Raising a lower bound a few Pauli strings at a time: H₇⁻ as a centred hexagon with edges of 1.00 Å

H₇⁻, as a centred hexagon (centre last) with edges of 1.00 Å. We keep all 8 electrons, in 7 localized RHF/6-31G orbitals. Filled in the mean field: 1 = σ(H1–H2), 2 = σ(H1–H6), 3 = σ(H3–H4), 4 = σ(H4–H5). Empty: 5 = s(H7), 6 = σ*(H2–H1–H6), 7 = σ*(H3–H4–H5).

We keep only the states in which each of the orbital pairs (1, 6), (2, 5) and (3, 7) holds one up and one down electron. Orbital 4 stays full. Each electron is then a qubit, which is 0 in the first orbital of its pair and 1 in the second. Qubits 1, 2 and 3 are the pairs' up electrons, and 4, 5 and 6 their down electrons. Leaving out states can only raise the energy, so a lower bound for these qubits is not one for the whole active space. In Pauli strings, with rounded coefficients in millihartree and without its constant or any very small terms, H is defined as the average of this sum and its image under the exchange of qubits 1 ↔ 4, 2 ↔ 5 and 3 ↔ 6:
−22 X1 − 802 Z1 + 17 X2 − 676 Z2 − 128 X3 − 867 Z3 + 14 X1X2 − 45 X1Z2 + 14 Y1Y2 + 21 Z1X2 − 21 Z1Z2 + 46 X1X3 + 23 X1Z3 − 4 Y1Y3 + 23 Z1X3 + 21 Z1Z3 + 105 X1X4 + 108 X1Z4 + 44 Z1Z4 + 71 X1X5 − 89 X1Z5 + 63 Z1X5 − 74 Z1Z5 + 34 X1X6 + 25 X1Z6 + 25 Z1X6 + 22 Z1Z6 + 13 X2X3 + 10 X2Z3 − 3 Y2Y3 − 8 Z2X3 − 5 Z2Z3 + 59 X2X5 − 129 X2Z5 + 86 Z2Z5 + 12 X2X6 + 19 X2Z6 − 20 Z2X6 − 26 Z2Z6 + 105 X3X6 + 108 X3Z6 + 44 Z3Z6

E₀ is the lowest eigenvalue of this H. Its energy is linear in the moments, the expectation values of Pauli strings. As H is real, we can take the state to be real, so that strings with an odd number of Y's have moment zero. We also average the state over the exchange, so that a string and its image have the same moment. Minimizing ⟨H⟩ over all values of the moments that meet a chosen set of necessary conditions is a semidefinite program, and gives a lower bound (the moment or sum-of-squares hierarchy, or bootstrap).

The conditions that we impose are:
- Box bounds: every moment is within ±1.
- The square O†O has ⟨O†O⟩ ≥ 0 for every real combination O of the operators in a chosen basis, so that their moment matrix ⟨A†B⟩ is positive semidefinite. The basis can hold 1 and any string on one or two qubits, times i if it has an odd number of Y's. Products follow from X² = Y² = Z² = 1, XY = iZ, YZ = iX and ZX = iY. A moment enters the program when it first appears in H or in a condition, so a larger basis can bring new unknowns. So we test a candidate on the known part of its matrix, leaving out the operators whose products with it are new moments.

This H is small enough to diagonalize, so we do that first. To make a trial state, we take the main kets of the exact lowest state, and optimize and round their amplitudes. This trial state, which we don't normalize, gives an upper bound. Its kets give the qubits in order, with Z = 1 on 0 and Z = −1 on 1.
ψ = 200|000000⟩ − 12|100100⟩ − 12|001001⟩ − 8|010010⟩ − 6|010100⟩ − 6|100010⟩ − 3|101000⟩ − 3|000101⟩ − 2|100000⟩ + 2|010000⟩ − 2|001000⟩ − 2|000100⟩ + 2|000010⟩ − 2|000001⟩ + |110000⟩ − |001100⟩ + |000110⟩ − |100001⟩ + |101101⟩
Its energy is U ≈ −2272.068, and its correlation energy, counted from its first ket, is 18.1. By the gap we mean U minus the lower bound, and by a gain or loss a rise or fall of the lower bound. We also use E₀ to judge our progress and decide when to stop.

We start with these operators in the basis:
Basis: 1
The bound is then −4051.

At each step we look for single operators or small groups that would rule out the current minimizer, and shortlist them, mainly by cheap estimates that use ψ. We try each candidate by solving again, and keep the one that raises the bound most per operator. Those that we show or work through are picked afterwards: the winner, and a sample that favours large gains and violations. Choices are made before rounding, and ties or very near ties are broken arbitrarily. Gains, losses and computed bounds follow from the rounded gaps, so a very small gain or loss shows as zero. Moments, matrix entries, weights and other diagnostics are each rounded from unrounded values, so they can disagree in the last digits, or show as zero when small. Numbers are computed in floating point unless they are called proved. Proved bounds are rounded outwards, and the windows between them come from the printed numbers, as do percentages. By the minimizer we mean the optimal moments, taken near their analytic centre if they aren't unique.

In tables, O combines the new operators, and perhaps some already in the basis, so that its square has a negative average at the minimizer.

Steps 1 to 4, showing only what we keep:
step | gap | add | O | ⟨O†O⟩ | in ψ | gain
1 | 1779 | X6, Z3X6, Z4X6 | X6 − Z3X6 − Z4X6 − 1 | −8.0 | 2.0 | 296
2 | 1483 | Z1X6 | X6 − Z1X6 − Z4X6 | −3.0 | 1.0 | 134
3 | 1349 | X4X6 | Z1X6 + X4X6 + 1 | −3.0 | 2.9 | 144
4 | 1205 | X1X6, X2X6, Z5X6 | X1X6 + X2X6 + X4X6 − Z5X6 + 1 | −15 | 4.7 | 514

The dual solution is a certificate: it writes ⟨H⟩ as the bound plus nonnegative terms, such as weighted squares. A term's slack is its value in ψ, so the slacks add up to the gap and show where the bound, or ψ, falls short. In a tight certificate, an operator's square can therefore have a large weight only if the operator nearly annihilates ψ. A certificate's split into squares isn't unique, so squares that we quote in different places can come from different splits.

Step 5. The gap is 691. We try 30 candidates, and show 10.
Terms with most slack, taking at most one from each block: 86(1 + ⟨Z2Z5⟩) has 172; the square of X4X6 + 0.67 X1X6 − 0.52 Z5X6 + 0.41 Z1X6 + … with weight 84 has 130.
The off-diagonal moments that lower the minimizer's energy most, relative to ψ, are ⟨X3X6⟩ = −1 (−0.12 in ψ; coefficient 105 in ⟨H⟩, counting every term with this moment), ⟨X1X4⟩ = −0.94 (−0.12 in ψ; coefficient 105 in ⟨H⟩), ⟨X2Z5⟩ = 0.54 (0.02 in ψ; coefficient −129 in ⟨H⟩) and ⟨X3Z6⟩ = −0.64 (−0.02 in ψ; coefficient 108 in ⟨H⟩).
add | O | ⟨O†O⟩ | in ψ | gain
iY2 | X2X6 + 0.7 iY2 + 0.7 X4X6 | −0.77 | 1.9 | 18
iY3 | Z3X6 + 0.7 iY3 − 0.7 X6 | −0.81 | 0.42 | 99
iY6 | X6 + iY6 − Z3X6 | −3.0 | 1.0 | 115
Z1X3 | Z1X3 + Z1X6 + 0.8 | −1.2 | 2.3 | 83
iY1X6 | X1X6 + 0.7 iY1X6 + 0.7 X4X6 | −0.73 | 0.43 | 83
iY2X6 | X2X6 + 0.7 iY2X6 + 0.7 X4X6 | −0.74 | 0.50 | 69
Z2X6 | Z2X6 − Z3X6 + Z5X6 | −2.9 | 1.0 | 181
X3X6 | Z5X6 − 0.9 Z1X6 − 0.9 X3X6 | −1.9 | 0.84 | 34
iZ3Y6 | X6 − Z3X6 − iZ3Y6 | −3.0 | 1.0 | 91
iY4X6 | X4X6 + 0.7 X2X6 + 0.7 iY4X6 | −0.76 | 0.51 | 126
We keep Z2X6. To see why Z2X6 and X6 go together, note that Z2X6|000000⟩ = X6|000000⟩. So this ket of ψ is annihilated by Z2X6 − X6. Its square averages to 0.010 in ψ, against 1.0 for Z2X6 alone. The new certificate has Z2X6 in the square of X6 − 0.92 Z2X6 − 0.27 Z5X6 + 0.06 + …, with weight 171, and its cross terms with Z2X6 supply all of the coefficient −20 of ⟨Z2X6⟩ in ⟨H⟩.

Step 6. The gap is 510. We try 29 candidates, and show 7.
Off the diagonal, the energy is lowered most by ⟨X3X6⟩ = −1 (−0.12 in ψ; coefficient 105 in ⟨H⟩), ⟨X1X4⟩ = −0.89 (−0.12 in ψ; coefficient 105 in ⟨H⟩), ⟨X2Z5⟩ = 0.60 (0.02 in ψ; coefficient −129 in ⟨H⟩) and ⟨X1X5⟩ = −0.99 (−0.06 in ψ; coefficient 71 in ⟨H⟩).
The minimizer has ⟨Z3Z6⟩ = −1 (1.00 in ψ) and ⟨Z3⟩ = 0.99. For O = Z3 + Z6 − 1,
⟨O†O⟩ = 3 + 2⟨Z3Z6⟩ − 4⟨Z3⟩ = 3.00 − 2.00 − 3.96 = −2.96, against 1.0 in ψ.
Adding Z3 and Z6 would bring in 7 new moments, and constrain ⟨Z3Z6⟩, whose box-bound term has slack 88. They gain 103, and separately they gain 3 and 15.
Other candidates:
add | O | ⟨O†O⟩ | in ψ | gain
iY3 | Z3X6 + 0.7 iY3 − 0.7 X6 | −0.81 | 0.42 | 98
iY6 | X6 + iY6 − Z3X6 | −3.0 | 1.0 | 112
Y2Y6 | Y2Y6 + 0.9 Z2X6 + 0.8 X2X6 − 0.7 Z5X6 | −2.1 | 0.12 | 76
iY4X6 | X4X6 + 0.7 X2X6 + 0.7 iY4X6 | −0.78 | 0.51 | 148
Z4Z6 | Z4Z6 + 0.7 X4X6 − 0.7 | −0.92 | 0.59 | 12
X5X6 | Z3X6 − 0.9 Z2X6 + 0.9 X5X6 | −1.8 | 0.84 | 44
We keep iY4X6. Note that iY4X6|000000⟩ = −X4X6|000000⟩. So this ket of ψ is annihilated by iY4X6 + X4X6. Its square averages to 0.019 in ψ, against 1.0 for iY4X6 alone. The new certificate has iY4X6 in the square of iY4X6 + 0.98 X4X6 + 0.74 Z4X6 − 0.62 X6 + …, with weight 230.

Step 7. The gap is 362. We try 29 candidates, and show 10.
Terms with most slack: 105(1 + ⟨X3X6⟩) has 93; 44(1 + ⟨Z3Z6⟩) has 88.
(a) The minimizer has ⟨Z3Z6⟩ = −1 (1.00 in ψ) and ⟨Z3⟩ = 0.99. For O = X6 + iY6 − Z3X6,
⟨O†O⟩ = 3 − 4⟨Z3⟩ + 2⟨Z3Z6⟩ = 3.00 − 3.96 − 2.00 = −2.96, against 1.0 in ψ.
Adding iY6 would constrain ⟨Z3Z6⟩ and ⟨X2Z6⟩, whose box-bound terms have slack 88 + 19 = 107. It gains 112.
(b) The minimizer has ⟨X1X6⟩ = −0.90 (−0.01 in ψ; coefficient 34 in ⟨H⟩) and ⟨Z2Z6⟩ = 0.97. For O = Z2Z6 − 0.9 X1X6 − 1.4,
⟨O†O⟩ = 3.77 − 2.8⟨Z2Z6⟩ + 2.52⟨X1X6⟩ = 3.77 − 2.72 − 2.27 = −1.22, against 1.0 in ψ.
Adding Z2Z6 would bring in the new moments ⟨Y2Y6⟩ and ⟨Y1Y3Z5⟩. It gains 24.
Gains from other candidates: X3 → 97; iY3 → 99; Z3 and iY3X6 → 102; Z1X3 → 72; iX2Y6 → 26; X3Z4 → 66; Z3Z4, Z3Z6 and Z4Z6 → 113; X5X6 → 46.
We keep iY6. Note that iY6|000000⟩ = −X6|000000⟩. So this ket of ψ is annihilated by iY6 + X6. Its square averages to 0.016 in ψ, against 1.0 for iY6 alone. The new certificate has iY6 in the square of iY6 + 0.97 X6 + 0.23 iY4X6 − 0.08 X2X6 + …, with weight 122, and its cross terms with iY6 supply all of the coefficient 19 of ⟨X2Z6⟩ in ⟨H⟩.

Step 8. The gap is 249.5. We try 30 candidates, and show 11.
Terms with most slack: 105(1 + ⟨X3X6⟩) has 93; 59(1 + ⟨X2X5⟩) has 54.
(a) The minimizer has ⟨X3X6⟩ = −1 (−0.12 in ψ; coefficient 105 in ⟨H⟩) and ⟨Z3⟩ = 0.99. For O = X6 + 0.7 X3 + 0.7 iY6,
⟨O†O⟩ = 1.98 + 1.4⟨X3X6⟩ − 1.4⟨Z3⟩ = 1.98 − 1.40 − 1.39 = −0.81, against 0.42 in ψ.
Adding X3 would bring in 4 new moments, and constrain ⟨X3X6⟩, whose box-bound term has slack 93. It gains 97.2.
(b) The minimizer has ⟨Z1Z3⟩ = 0.99. For O = iY6 + 0.7 X3Z6 + 0.7 Z4X6,
⟨O†O⟩ = 1.98 + 1.4⟨X3X6⟩ − 1.4⟨Z1Z3⟩ = 1.98 − 1.40 − 1.39 = −0.81, against 0.44 in ψ.
Adding X3Z6 would bring in the new moments ⟨Y3Y6⟩ and ⟨Y1Y3X6⟩, and constrain ⟨X3X6⟩, whose box-bound term has slack 93. It gains 93.7.
Gains from other candidates: iY3 → 96.9; Z5 and iX2Y5 → 48.4; Z2X3 → 78.0; X2X5 → 18.2; Z3X5 → 12.5; X3X6 → 38.1; Y4Y6 → 5.4; X5X6 → 25.8; iY5X6 → 19.9.
We keep X3.

Step 9. The gap is 152.3. We try 31 candidates, and show 8.
Terms with most slack: 59(1 + ⟨X2X5⟩) has 54; the square of Z3X6 − 0.89 X6 − 0.8 Z5X6 + 0.74 iY4X6 + … with weight 87 has 34; 14(1 + ⟨Y1Y2⟩) has 14.
(a) The minimizer has ⟨Y1Y3⟩ = 1 (0.03 in ψ; coefficient −4 in ⟨H⟩), ⟨Z1⟩ = 0.98, ⟨Z3⟩ = 0.98 and ⟨X1X3⟩ = 0.15. For O = Z6 + iY4X6 + 0.7 X4X6 − 0.7,
⟨O†O⟩ = 2.98 − 2⟨Y1Y3⟩ − 1.4⟨Z3⟩ − 1.4⟨Z1⟩ − 0.98⟨X1X3⟩ = 2.98 − 2.00 − 1.37 − 1.37 − 0.15 = −1.91, against 0.17 in ψ.
Adding Z6 would constrain ⟨Y1Y3⟩, whose box-bound term has slack 4. It gains 33.5.
(b) The minimizer has ⟨X2X6⟩ = −0.80 (0.00 in ψ; coefficient 12 in ⟨H⟩) and ⟨Z2⟩ = 0.97. For O = X2X6 + 0.8 iY2X6 + 0.6,
⟨O†O⟩ = 2 − 1.6⟨Z2⟩ + 1.2⟨X2X6⟩ = 2.00 − 1.55 − 0.96 = −0.51, against 0.41 in ψ.
Adding iY2X6 would bring in the new moment ⟨Y1Y5⟩. It gains 31.0.
Gains from other candidates: iY1X6 and iY2X6 → 61.6; X2X5 → 19.0; Y2Y6 → 27.1; X3X6 → 32.2; Z4X5 → 11.5; X5X6 → 26.9.
We keep Z6. Note that Z6|000000⟩ = |000000⟩. So this ket of ψ is annihilated by Z6 − 1. Its square averages to 0.016 in ψ, against 1.0 for Z6 alone. The new certificate has Z6 in the square of X6 + 0.79 iY6 + 0.62 Z6 + 0.16 X3 − 0.63 + …, with weight 240, and its cross terms with Z6 supply 49 of the coefficient 108 of ⟨X3Z6⟩ in ⟨H⟩.

Step 10. The gap is 118.8. We try 32 candidates, and show 6.
Off the diagonal, the energy is lowered most by ⟨X2X5⟩ = −1 (−0.08 in ψ; coefficient 59 in ⟨H⟩), ⟨X2Z5⟩ = 0.43 (0.02 in ψ; coefficient −129 in ⟨H⟩), ⟨Y1Y2⟩ = −1 (0.00 in ψ; coefficient 14 in ⟨H⟩) and ⟨X2X3⟩ = −1 (0.00 in ψ; coefficient 13 in ⟨H⟩).
add | O | ⟨O†O⟩ | in ψ | gain
X2 | X3 + 0.9 X2 + 0.4 X2X6 | −0.16 | 2.0 | 6.1
iY5 | iY6 − 0.7 iY5 + 0.7 Z3X6 | −0.82 | 0.58 | 15.9
Z5, iX2Y5 | Z5 + 0.7 iX2Y5 − 0.7 | −0.78 | 0.48 | 42.8
iY2X6 | X2X6 − 0.9 Z5X6 + 0.8 iY2X6 + 0.7 Z4X6 | −0.54 | 0.095 | 25.1
X5Z6 | iY6 + 0.7 Z3X6 + 0.7 X5Z6 | −0.82 | 0.58 | 15.5
iY5X6 | iY5X6 + 0.7 Z6 + 0.7 iY4X6 | −0.89 | 1.9 | 18.6
We keep iY2X6. Note that iY2X6|000000⟩ = −X2X6|000000⟩. So this ket of ψ is annihilated by iY2X6 + X2X6. Its square averages to 0.010 in ψ, against 1.0 for iY2X6 alone. The new certificate has iY2X6 in the square of iY2X6 + 0.99 X2X6 + 0.75 X6 − 0.66 Z2X6 + …, with weight 169.

Step 11. The gap is 93.7. We try 30 candidates, and show 10.
Terms with most slack: 59(1 + ⟨X2X5⟩) has 54; 14(1 + ⟨Y1Y2⟩) has 14; 13(1 + ⟨X2X3⟩) has 13.
(a) The minimizer has ⟨Y2Y3⟩ = 1 (0.00 in ψ; coefficient −3 in ⟨H⟩) and ⟨Z3Z6⟩ = 1.00. For O = iY6 − 0.7 iY5 + 0.7 Z3X6,
⟨O†O⟩ = 1.98 − 1.4⟨Y2Y3⟩ − 1.4⟨Z3Z6⟩ = 1.98 − 1.40 − 1.40 = −0.82, against 0.58 in ψ.
Adding iY5 would bring in the new moments ⟨Y1Y2X3⟩ and ⟨Y2X3Y5⟩, and constrain ⟨X2X3⟩ and ⟨Y2Y3⟩, whose box-bound terms have slack 13 + 3 = 16. It gains 15.4.
(b) The minimizer has ⟨X2X3⟩ = −1 (0.00 in ψ; coefficient 13 in ⟨H⟩) and ⟨Z2Z5⟩ = 0.99. For O = Z2X6 + 0.7 Z2X5 − 0.7 Z5X6,
⟨O†O⟩ = 1.98 + 1.4⟨X2X3⟩ − 1.4⟨Z2Z5⟩ = 1.98 − 1.40 − 1.39 = −0.81, against 0.59 in ψ.
Adding Z2X5 would bring in 9 new moments, and constrain ⟨X2X3⟩, whose box-bound term has slack 13. It gains 10.9.
Gains from other candidates: X2 → 5.4; Z5 and iX2Y5 → 50.8; Y1Y6 and Y2Y6 → 13.4; X3X6 → 16.9; iY3X6 → 2.9; X5X6 → 66.9; X5Z6 → 15.4; iY5Z6 → 2.9.
We keep X5X6.

Step 12. The gap is 26.77. We try 29 candidates, and show 5.
Terms with most slack: 14(1 + ⟨Y1Y2⟩) has 14; the square of X6 − 0.93 X4X6 − 0.84 iY4X6 − 0.84 + … with weight 100 has 5; 3.0(1 − ⟨Y2Y3⟩) has 3.0.
(a) The minimizer has ⟨Y2Y3⟩ = 1 (0.00 in ψ; coefficient −3 in ⟨H⟩), ⟨Y1Y2⟩ = −1 (0.00 in ψ; coefficient 14 in ⟨H⟩), ⟨Z2⟩ = 0.99 and ⟨Y1Y3⟩ = 0.06. For O = iY5X6 + 0.6 Z6 + 0.6 iY4X6 + 0.6 X5X6,
⟨O†O⟩ = 2.08 − 1.2⟨Y2Y3⟩ + 1.2⟨Y1Y2⟩ − 1.2⟨Z2⟩ − 0.72⟨Y1Y3⟩ = 2.08 − 1.20 − 1.20 − 1.19 − 0.04 = −1.55, against 0.86 in ψ.
Adding iY5X6 would bring in the new moment ⟨Y2Y5⟩, and constrain ⟨Y1Y2⟩ and ⟨Y2Y3⟩, whose box-bound terms have slack 13.9 + 3.0 = 16.9. It gains 17.04.
(b) The minimizer has ⟨Z1X3X6⟩ = −0.185 (−0.12 in ψ; coefficient 0 in ⟨H⟩) and ⟨Z3⟩ = 0.9873. For O = X3 + iY3 + 0.2 Z1X6,
⟨O†O⟩ = 2.04 − 2⟨Z3⟩ + 0.4⟨Z1X3X6⟩ = 2.0400 − 1.9746 − 0.0740 = −0.0086, against 0.0086 in ψ.
Adding iY3 would bring in the new moments ⟨Y3Y6⟩, ⟨Y1X3Y6⟩ and ⟨Y2Y3X6⟩. It gains 0.12.
Gains from other candidates: iY5 and X5Z6 → 3.15; iY1X6 → 14.85; Y4Y6, Y5Y6 and Z5Z6 → 16.55.
We keep iY5X6.

If a square averages to −v at the minimizer, forcing it up to zero should raise the bound by about kv²/2, where k is its stiffness. A new operator often gains more than that, since it allows other squares too. One extra solve gives the stiffness of every square: 1/k = gᵀ(∇²Φ)⁻¹g, where g is the gradient of that average with respect to the independent moments, and Φ = −μ Σ log det is the interior-point solver's barrier, summed over the blocks and scalar inequalities, at the central path's point with μ = gap/200. These estimates can be a poor guide, so we leave them out at steps where box bounds account for much of the gap, and out of a step's table, or its set of worked examples, if that has an estimate far above the gap.

Step 13. The gap is 9.73. We try 29 candidates, and show 8.
(a) The minimizer has ⟨X1X6⟩ = −0.140 (−0.01 in ψ; coefficient 34 in ⟨H⟩), ⟨X3X6⟩ = −0.157 (−0.12 in ψ; coefficient 105 in ⟨H⟩), ⟨Z3⟩ = 0.988 and ⟨X1X3⟩ = −0.04. For O = Z6 − 0.2 X3X6 − 0.15 X1X6 − 1,
⟨O†O⟩ = 2.0625 − 2⟨Z3⟩ + 0.06⟨X1X3⟩ + 0.4⟨X3X6⟩ + 0.3⟨X1X6⟩ = 2.063 − 1.976 − 0.002 − 0.063 − 0.042 = −0.020, against 0.027 in ψ.
Adding X3X6 would give the enlarged matrix the lowest eigenvalue −0.025, whose eigenvector's square has stiffness 8300, which suggests a gain of 2.6. It gains 4.19.
(b) The minimizer has ⟨Z1X3X6⟩ = −0.182 (−0.12 in ψ; coefficient 0 in ⟨H⟩) and ⟨Z3⟩ = 0.9876. For O = X6 − Z3X6 − 0.2 iZ1Y3,
⟨O†O⟩ = 2.04 − 2⟨Z3⟩ + 0.4⟨Z1X3X6⟩ = 2.0400 − 1.9752 − 0.0728 = −0.0080, against 0.0086 in ψ.
Adding iZ1Y3 would bring in 5 new moments, and give eigenvalue −0.020 and stiffness 170, so we expect 0.03. It gains 0.06. The new minimizer satisfies this square mainly by moving ⟨Z1X3X6⟩ from −0.182 to −0.154.
Gains from other candidates: iY1 → 0.76; iY3 → 0.10; X4 and iZ2Y4 → 0.97; X1Z3 → 1.17; iY3Z4 → 0.06; iX3Y6 → 0.61.
We keep X3X6. The new certificate has X3X6 in the square of Z6 + 0.35 X6 − 0.13 X3X6 − 1.01 + …, with weight 283, and its cross terms with X3X6 supply 74 of the coefficient 105 of ⟨X3X6⟩ in ⟨H⟩.

Steps 14 to 22, showing only what we keep:
step | gap | add | O | ⟨O†O⟩ | in ψ | gain
14 | 5.54 | iZ1Y6 | X6 + iY6 − Z1X6 − iZ1Y6 | −0.042 | 0.0008 | 0.17
15 | 5.37 | iY4 | Z2X6 − 0.9 Z4X6 + 0.4 iY6 + 0.3 Z3X6 − 0.04 iY4 + 0.03 X2X6 | −0.0011 | 0.019 | 0.09
16 | 5.28 | X1Z2, X1Z4 | X1Z2 − X1Z4 − 0.2 iY4 | −0.024 | 0.015 | 0.49
17 | 4.79 | X1Z5 | X1Z4 − 0.8 X1Z2 − 0.2 X1Z5 + 0.16 iY4 | −0.0033 | 0.010 | 0.13
18 | 4.66 | iZ4Y6 | iY6 − iZ4Y6 + 0.5 Z1X6 − 0.5 Z4X6 − 0.04 iY4 | −0.0032 | 0.017 | 0.19
19 | 4.47 | iY3 | X3 + iY3 − 0.6 X1Z5 + 0.4 X1Z4 | −0.060 | 0.073 | 0.13
20 | 4.34 | X4, Z1X4, iZ1Y4 | X4 + iY4 − Z1X4 − iZ1Y4 | −0.093 | 0.057 | 1.48
21 | 2.855 | X4Z5, iY4Z5 | X4 + iY4 − X4Z5 − iY4Z5 | −0.031 | 0.0004 | 0.254
22 | 2.601 | iZ2Y4 | iY4 − iZ2Y4 − 0.97 iY4Z5 − 0.92 Z1X4 | −0.0068 | 0.030 | 0.139

Step 23. The gap is 2.462. We try 42 candidates, and show 6.
Terms with most slack: the square of X2X6 + 0.91 iY2X6 + 0.58 X5X6 + 0.5 X4X6 + … with weight 102 has 1.1.
Gains from some candidates: iY1 → 0.017; iY5 → 0.037; X1Z3 → 0.003; iY2Z4 → 0.036; iZ2Y6 → 0.031; iZ5Y6 → 0.031.
A larger group can help where its members can't. So when progress is slow, we may also add many of a block's operators at once, and repeatedly drop those that the certificate needs least. Of the groups along the way that are small enough for one step (never over 14) and keep over 15% of the gain that the pruning starts with, we take the one that gains most per operator. Blocks that lack fewer than four operators are left out. A dash means that the operators added gain too little to be worth pruning, or that pruning left no such group. The pruning starts from only 40 of the missing operators.
missing operators | gain from all | group left by pruning | its gain | per operator
123 | 2.086 | X2, iY2, iY5, iY2Z5 | 1.400 | 0.350
We keep X2, iY2, iY5 and iY2Z5.

At step 14 we also tried adding many operators at once and pruning them, but got no better small group. With 34 operators added, the bound is −2273.130 and the gap is 1.062. We stop here to keep the program small.

Putting every allowed operator into the basis would leave a gap of 0.376.

The sum-of-squares certificate for the conditions that we chose, rounded to rational numbers and verified in exact arithmetic, proves E₀ ≥ −2273.131. These are some of its main squares:
weight | operator | slack
265 | X4X6 + 0.98 iY4X6 + 0.21 Z1X6 + 0.18 X2X6 + … | 0.33
196 | Z6 + 0.93 X6 + 0.78 iY6 − 1 + … | 0.11
165 | iY2 + 0.63 X2 − 0.36 iY2Z5 − 0.14 iY4 + … | 0.11
164 | X2X6 + 0.99 iY2X6 − 0.33 Z5X6 + 0.19 X6 + … | 0.38
116 | X4 + 0.82 iY4 + 0.26 iZ2Y4 + 0.2 X1Z4 + … | 0.06
46 | X3 + 0.98 iY3 + 0.33 iY6 + 0.24 X6 + … | 0.02

With the trial state, we have proved −2273.131 ≤ E₀ ≤ −2272.068, a window of 1.063, or 5.9% of ψ's correlation energy. Our earlier diagonalization gave E₀ ≈ −2272.444, so the lower bound is off by 0.687 and the upper by 0.376.